A Lovász matrix for a compass model on a graph of five sites and seven bonds

Each site has a spin ½ with Pauli matrices X, Y, Z, and a string is a product of these. Enclose the lowest eigenvalue E₀ of
  (a) H = −Z₁Z₂ − Y₁Y₃ − X₁X₄ − X₂X₅ − Z₃Z₄ − X₃X₅ − Y₄Y₅
  (b) H = 2Z₁Z₂ + X₁X₃ + Y₁Y₄ + 2X₂X₅ + 2Z₃Z₄ + Y₃Y₅ + X₄X₅

Bounds are rounded outwards (lower ones down, upper ones up). Percentages come from the rounded numbers as printed.

(a) These terms anticommute:
  Z₁Z₂ with Y₁Y₃, X₁X₄, X₂X₅
  Y₁Y₃ with X₁X₄, Z₃Z₄, X₃X₅
  X₁X₄ with Z₃Z₄, Y₄Y₅
  X₂X₅ with Y₄Y₅
  Z₃Z₄ with X₃X₅, Y₄Y₅
  X₃X₅ with Y₄Y₅
On any set of mutually anticommuting strings P, Σ⟨P⟩² ≤ 1, because the operator Σ⟨P⟩P has the mean Σ⟨P⟩² and squares to that same number. These inequalities can be added with weights. The weighted sets
  4 × {Z₁Z₂, Y₁Y₃, X₁X₄}
  1 × {Y₁Y₃, X₁X₄, Z₃Z₄}
  2 × {Z₁Z₂, X₂X₅}
  1 × {Y₁Y₃, Z₃Z₄, X₃X₅}
  4 × {Z₃Z₄, X₃X₅, Y₄Y₅}
  2 × {X₂X₅, Y₄Y₅}
add up to 6⟨Z₁Z₂⟩² + 6⟨Y₁Y₃⟩² + 5⟨X₁X₄⟩² + 4⟨X₂X₅⟩² + 6⟨Z₃Z₄⟩² + 5⟨X₃X₅⟩² + 6⟨Y₄Y₅⟩² ≤ 14. By Cauchy–Schwarz, with each squared coupling divided by its coefficient in that sum,
  ⟨H⟩² ≤ 14·(1/6 + 1/6 + 1/5 + 1/4 + 1/6 + 1/5 + 1/6) = 553/30,
so E₀ ≥ −4.2935.

The strings Y₁Y₃, Z₃Z₄, Y₄Y₅, X₂X₅, Z₁Z₂ form an odd cycle in which only neighbours anticommute, so such sets need not be optimal. Write H = Σ hₖPₖ, in the order of H's terms. For a real symmetric N ⪰ 0, the operator Σ NₖₗPₖPₗ is a sum of squares, and the entries of anticommuting pairs drop out of it. With Nₖₗ = −5hₖhₗ for commuting pairs, take N =
  [7, 3, 3, 3, −5, −5, −5]
  [3, 6, 5, −5, −1, 0, −5]
  [3, 5, 10, −5, 0, −5, −5]
  [3, −5, −5, 12, −5, −5, 2]
  [−5, −1, 0, −5, 5, 4, 3]
  [−5, 0, −5, −5, 4, 9, 3]
  [−5, −5, −5, 2, 3, 3, 6]
It is positive semidefinite, since
  xᵀNx = (1/5)(−5x₁ − x₂ − 5x₄ + 5x₅ + 4x₆ + 3x₇)² + (1/2)(2x₁ + 2x₂ + 3x₃ − 2x₄ − x₆ − 2x₇)² + (1/5)(−4x₂ − 2x₃ + 5x₄ − 2x₆ + 3x₇)² + (2/5)(−2x₃ + 2x₆ + x₇)² + (1/15)(3x₂ + 2x₃ + x₆)² + (17/6)(x₃ − x₆)².
All cross terms cancel in 5H² + Σ NₖₗPₖPₗ = 5·7 + 55. So H² ≤ 18 and E₀ ≥ −3√2 ≥ −4.2427.

For an upper bound, start from the uniform mixture with X₁X₄ = X₂X₅ = X₃X₅ = 1. With c = cos θ and s = sin θ, U = exp(iθG/2) has U†PU = cP + i·sPG if P anticommutes with G. Apply U in turn for
  G = X₁Z₃Y₄, c₁ = 15/17, s₁ = 8/17
  G = Z₁Y₂X₅, c₂ = 15/17, s₂ = 8/17
  G = Y₁Z₃X₅, c₃ = 12/13, s₃ = −5/13
  G = X₃Y₄Z₅, c₄ = 24/25, s₄ = −7/25
Only products of the fixed strings have nonzero means in the starting state, so ⟨Z₁Z₂⟩ = s₂c₃ = 96/221, ⟨Y₁Y₃⟩ = −c₁s₃c₄ = 72/221, ⟨X₁X₄⟩ = c₁c₂c₃c₄ = 2592/3757, ⟨X₂X₅⟩ = c₂c₄ = 72/85, ⟨Z₃Z₄⟩ = s₁ = 8/17, ⟨X₃X₅⟩ = c₁c₃c₄ = 864/1105, ⟨Y₄Y₅⟩ = −c₁c₃s₄ = 252/1105. This gives ⟨H⟩ = −96/221 − 72/221 − 2592/3757 − 72/85 − 8/17 − 864/1105 − 252/1105 ≤ −3.7776.

Hence −4.2427 ≤ E₀ ≤ −3.7776, a gap of 12% of the trial energy's depth below the spectrum's mean (at 0). Numerically (uncertified) E₀ ≈ −3.9067, so the lower bound has 72% of the slack.

(b) These terms anticommute:
  Z₁Z₂ with X₁X₃, Y₁Y₄, X₂X₅
  X₁X₃ with Y₁Y₄, Z₃Z₄, Y₃Y₅
  Y₁Y₄ with Z₃Z₄, X₄X₅
  X₂X₅ with Y₃Y₅
  Z₃Z₄ with Y₃Y₅, X₄X₅
  Y₃Y₅ with X₄X₅
The weighted sets
  1 × {Z₁Z₂, X₁X₃, Y₁Y₄}
  2 × {X₁X₃, Y₁Y₄, Z₃Z₄}
  4 × {Z₁Z₂, X₂X₅}
  3 × {Z₃Z₄, Y₃Y₅, X₄X₅}
add up to 5⟨Z₁Z₂⟩² + 3⟨X₁X₃⟩² + 3⟨Y₁Y₄⟩² + 4⟨X₂X₅⟩² + 5⟨Z₃Z₄⟩² + 3⟨Y₃Y₅⟩² + 3⟨X₄X₅⟩² ≤ 10. By Cauchy–Schwarz,
  ⟨H⟩² ≤ 10·(4/5 + 1/3 + 1/3 + 4/4 + 4/5 + 1/3 + 1/3) = 118/3,
so E₀ ≥ −6.2717.

The strings Y₁Y₄, Z₃Z₄, Y₃Y₅, X₂X₅, Z₁Z₂ form an odd cycle in which only neighbours anticommute, so such sets need not be optimal. With Nₖₗ = −4hₖhₗ for commuting pairs, take N =
  [16, −1, 0, 12, −16, −8, −8]
  [−1, 11, 5, −8, 4, −2, −4]
  [0, 5, 6, −8, 3, −4, 1]
  [12, −8, −8, 21, −16, −1, −8]
  [−16, 4, 3, −16, 18, 6, 8]
  [−8, −2, −4, −1, 6, 7, 3]
  [−8, −4, 1, −8, 8, 3, 11]
It is positive semidefinite, since
  xᵀNx = (1/6)(5x₂ + 6x₃ − 8x₄ + 3x₅ − 4x₆ + x₇)² + (1/39)(−24x₁ + 4x₂ − 19x₄ + 24x₅ + 13x₆ + 11x₇)² + (1/182)(4x₁ + 8x₂ + 14x₄ − 4x₅ − 17x₇)² + (1/56)(8x₁ + 9x₂ − 8x₅ − 6x₇)² + (1/2)(x₂ + x₅ − x₇)² + (5/16)(−3x₂ + 4x₇)² + (21/16)x₂².
All cross terms cancel in 4H² + Σ NₖₗPₖPₗ = 4·16 + 90. So H² ≤ 77/2 and E₀ ≥ −√154/2 ≥ −6.2049.

For an upper bound, take these blocks side by side (unnormalized, with Z = 1 on ↑):
  |↑↑⟩ − 2|↑↓⟩ − 2|↓↑⟩ + |↓↓⟩ on sites 1 and 2, with ⟨X₁⟩ = ⟨X₂⟩ = −4/5, ⟨Y₁⟩ = 0, ⟨Z₁Z₂⟩ = −3/5
  2|↑↑⟩ − 5|↑↓⟩ + 5|↓↑⟩ − 2|↓↓⟩ on sites 3 and 4, with ⟨X₃⟩ = 20/29, ⟨Y₃⟩ = ⟨Y₄⟩ = 0, ⟨X₄⟩ = −20/29, ⟨Z₃Z₄⟩ = −21/29
  |↑⟩ + |↓⟩ on site 5, with ⟨X₅⟩ = 1, ⟨Y₅⟩ = 0
A term's mean is the product of its parts' means in the blocks. This gives ⟨H⟩ = 2·(−3/5) + (−4/5)·(20/29) + 2·(−4/5) + 2·(−21/29) − 20/29 = −796/145 ≤ −5.4896.

Hence −6.2049 ≤ E₀ ≤ −5.4896, a gap of 13% of the trial energy's depth below the spectrum's mean (at 0). Numerically E₀ ≈ −5.8051, so the lower bound has 56% of the slack.